Which solvable potential comes closest to the logarithmic potential for bottom–charm mesons?

In the continuum in three dimensions, H = −0.4∇² + V(r), in GeV and GeV⁻¹, for a reduced mass of 1.25, with V(r) = 0.75 ln r. With n radial nodes, bound the levels (n = 0, ℓ = 3), (n = 2, ℓ = 1), (n = 3, ℓ = 0) and (n = 2, ℓ = 3) by pointwise comparison with solvable potentials. Errors, in brackets, are relative to the kinetic energy.

Bounds are rounded outwards (lower ones down, upper ones up). Errors and the gap come from the printed numbers.

Let U be V plus the centrifugal term. If U − W ≥ c everywhere, min–max puts each level above c plus W's level, and U − W ≤ c puts it below. Each c is proved in interval arithmetic, for rounded parameters. Only some of the forms tried are listed. On each side the last is the best, leaving aside any that barely improves on a simpler one. Errors are measured from the middle of the node count's interval.

For n = 0, ℓ = 3, U = 0.75 ln r + 4.8/r², and a validated node count gives 1.47737 < E < 1.47738, with a kinetic energy near 0.375.
- The Coulomb form, W = 0.4[s(s − 1)/r² − b/r], has the level 0.4[−b²/(2n + 2s)²]. With s = 4 and b = 7.79: W = 4.8/r² − 3.116/r and U − W ≥ 1.8181, tightest at r ≈ 4.2. Adding 0.4[−(7.79/8)²] ≈ −0.3793 gives E ≥ 1.438 (11%).
- The Pöschl–Teller form, W = 0.4[α²s(s − 1)/sinh²(αr) − α²b(b + 1) sech²(αr)], has the level 0.4[−α²(b − s − 2n)²] if b > s + 2n. With α = 0.18, s = 3.4 and b = 8.3: W = 0.1057536/sinh²(0.18r) − 1.0003824 sech²(0.18r) and U − W ≥ 1.78515, tightest at r ≈ 3.0 and 5.5. Adding 0.4[−(0.18·4.9)²] ≈ −0.31117 gives E ≥ 1.4739 (0.93%).
- From below, the search found no gain from moving s away from 4 in the Coulomb form.
- The oscillator form, W = 0.4[s(s − 1)/r² + b²r²], has the level 0.4[b(4n + 2s + 1)]. With s = 4 and b = 0.208: W = 4.8/r² + 0.0173056r² and U − W ≤ 0.7785, tightest at r ≈ 4.6. Adding 0.4[0.208·9] ≈ 0.7488 gives E ≤ 1.528 (14%).
- The trigonometric Rosen–Morse form, W = 0.4[s(s − 1)α²/sin²(αr) − bα cot(αr)], has the level 0.4[−b²/(2n + 2s)² + α²(n + s)²] inside a wall at π/α. With α = 0.17, s = 4.83 and b = 9.06: W = 0.213847284/sin²(0.17r) − 0.61608 cot(0.17r) and U − W ≤ 1.56161, tightest at r ≈ 3.1 and 5.4. Adding 0.4[0.8211² − (9.06/9.66)²] ≈ −0.08217 gives E ≤ 1.4795 (0.57%).
- From above, the search found no gain from moving s away from 4 in the oscillator form.
The gap is 1.5%. This is how far the two best curves lie from U:
r | 2.3 | 3.2 | 4.4 | 5.8 | 7.5
probability inside r | 2% | 14% | 49% | 84% | 98%
Pöschl–Teller, below | 0.01073 | 0.00038 | 0.00185 | 0.00021 | 0.01481
trigonometric Rosen–Morse, above | 0.00733 | 0.00030 | 0.00073 | 0.00023 | 0.01106

For n = 2, ℓ = 1, U = 0.75 ln r + 0.8/r², and a validated node count gives 1.6324 < E < 1.6325, with a kinetic energy near 0.375.
- Coulomb, with s = 2 and b = 7.71: W = 0.8/r² − 3.084/r and U − W ≥ 1.8104, tightest at r ≈ 4.1. Adding 0.4[−(7.71/8)²] ≈ −0.3715 gives E ≥ 1.438 (52%).
- Pöschl–Teller, with α = 0.2, s = 1.53 and b = 8.79: W = 0.0129744/sinh²(0.2r) − 1.3768656 sech²(0.2r) and U − W ≥ 1.7697, tightest at r ≈ 1.3 and 7.1. Adding 0.4[−(0.2·3.26)²] ≈ −0.1700 gives E ≥ 1.599 (8.9%).
- Oscillator, with s = 2 and b = 0.142: W = 0.8/r² + 0.0080656r² and U − W ≤ 1.0648, tightest at r ≈ 6.8. Adding 0.4[0.142·13] ≈ 0.7384 gives E ≤ 1.804 (46%).
- Trigonometric Rosen–Morse, with α = 0.19, s = 2.82 and b = 6.95: W = 0.074111856/sin²(0.19r) − 0.5282 cot(0.19r) and U − W ≤ 1.5275, tightest at r ≈ 1.4 and 7.3. Adding 0.4[0.9158² − (6.95/9.64)²] ≈ 0.1276 gives E ≤ 1.656 (6.3%).

For n = 3, ℓ = 0, U = 0.75 ln r, and a validated node count gives 1.7110 < E < 1.7111, with a kinetic energy near 0.375.
- Pöschl–Teller, with α = 0.24, s = 0.73 and b = 8.71: W = −0.004541184/sinh²(0.24r) − 1.948587264 sech²(0.24r) and U − W ≥ 1.7123, tightest at r ≈ 0.48 and 7.2. Adding 0.4[−(0.24·1.98)²] ≈ −0.09033 gives E ≥ 1.621 (24%).
- Oscillator, with s = 1 and b = 0.125: W = 0.00625r² and U − W ≤ 1.1604, tightest at r ≈ 7.8. Adding 0.4[0.125·15] ≈ 0.7500 gives E ≤ 1.911 (53%).
- Trigonometric Rosen–Morse, with α = 0.19, s = 2.04 and b = 6.1: W = 0.030635904/sin²(0.19r) − 0.4636 cot(0.19r) and U − W ≤ 1.5539, tightest at r ≈ 0.98 and 8.4. Adding 0.4[0.9576² − (6.1/10.08)²] ≈ 0.2203 gives E ≤ 1.775 (17%).

For n = 2, ℓ = 3, U = 0.75 ln r + 4.8/r², and a validated node count gives 1.87210 < E < 1.87211, with a kinetic energy near 0.375.
- Coulomb, with s = 4 and b = 11.6: W = 4.8/r² − 4.64/r and U − W ≥ 2.1167, tightest at r ≈ 6.2. Adding 0.4[−(11.6/12)²] ≈ −0.3738 gives E ≥ 1.742 (35%).
- Pöschl–Teller, with α = 0.13, s = 3.28 and b = 12.8: W = 0.050553984/sinh²(0.13r) − 1.1940864 sech²(0.13r) and U − W ≥ 2.0645, tightest at r ≈ 9.7. Adding 0.4[−(0.13·5.52)²] ≈ −0.2060 gives E ≥ 1.858 (3.8%).
- Oscillator, with s = 4 and b = 0.109: W = 4.8/r² + 0.0047524r² and U − W ≤ 1.2632, tightest at r ≈ 8.9. Adding 0.4[0.109·17] ≈ 0.7412 gives E ≤ 2.005 (35%).
- Trigonometric Rosen–Morse, with α = 0.12, s = 5.25 and b = 12: W = 0.12852/sin²(0.12r) − 0.576 cot(0.12r) and U − W ≤ 1.852, tightest at r ≈ 2.9. Adding 0.4[0.87² − (12/14.5)²] ≈ 0.0288004 gives E ≤ 1.8809 (2.3%).

By these comparisons, the step from (n = 0, ℓ = 3) up to (n = 2, ℓ = 1) is between 0.119 and 0.183, which proves their order.